Bazley's bounds for two particles on a 3-sphere, with van der Waals repulsion

Two spin-½ fermions on the surface of a 3-sphere in ℝ⁴ have H = −½(∇₁² + ∇₂²) + V, with V = 5/r⁶ along the chord r, for unit radius. E is the lowest level of symmetry ¹S, whose states are functions of r alone.

Bounds are rounded outwards (lower ones down, upper ones up). Gaps come from the printed numbers.

Write the state as f(r) times the free state with orbital momenta 0 and 0. On f, H = K + V, and means ⟨…⟩ have the weight r²(4 − r²)^(1/2) on [0, 2]. Here Krᵏ = ¼k(k + 4) rᵏ − k(k + 1) rᵏ⁻², so Kr² = −6 + 3r². ⟨Krᵏ⟩ = 0 gives ⟨r²⟩ = 2, ⟨r⁴⟩ = 5, ⟨r⁶⟩ = 14, ⟨r⁸⟩ = 42 and ⟨r¹⁰⟩ = 132.

K has eigenfunctions f₀ = 1 and f₁ = 1 − (1/2)r², at 0 and 3, and ⟨f₁²⟩ = ⟨1 − r² + (1/4)r⁴⟩ = 1 − 2 + 5/4 = 1/4. If P projects on the first n, Schwarz's inequality gives Bazley's V ≥ P(PV⁻¹P)⁻¹P. K plus this smaller operator is an n × n matrix with all other levels untouched, so its levels are lower bounds. V⁻¹ = r⁶/5 needs
⟨f₀|r⁶|f₀⟩ = ⟨r⁶⟩ = 14
⟨f₀|r⁶|f₁⟩ = ⟨r⁶ − (1/2)r⁸⟩ = 14 − 21 = −7
⟨f₁|r⁶|f₁⟩ = ⟨r⁶ − r⁸ + (1/4)r¹⁰⟩ = 14 − 42 + 33 = 5.
Normalized, V⁻¹ ≈ [[2.800, −2.800], [−2.800, 4.000]], which is inverted before rounding.
n = 1 gives the level 5/14 ≈ 0.357 < 3, so E ≥ 0.357.
For n = 2, inverting and adding K gives [[1.1905, 0.8333], [0.8333, 3.8333]], with lowest eigenvalue 2.5119 − √(1.3214² + 0.8333²) ≈ 0.950 < 8, so E ≥ 0.949.

Against the weight's r², ⟨r⁻⁶⟩ diverges, so first-order theory gives no upper bound. Here are the bounds on E, with gaps relative to V's shift of this level, about 1.17.
n | lower | below the final upper bound
1 | 0.357 | 69%
2 | 0.949 | 19%
4 | 1.151 | 1.6%
8 | 1.1690 | 0.090%
16 | 1.1700424 | 0.00063%
32 | 1.170049799 | 1.9×10⁻⁶%
Inner projections and Rayleigh–Ritz on 24 powers of r, odd ones included and the trial ones starting at r² (0.25 s), give 1.170049792 ≤ E ≤ 1.170049821. Altogether 1.170049799 ≤ E ≤ 1.170049821.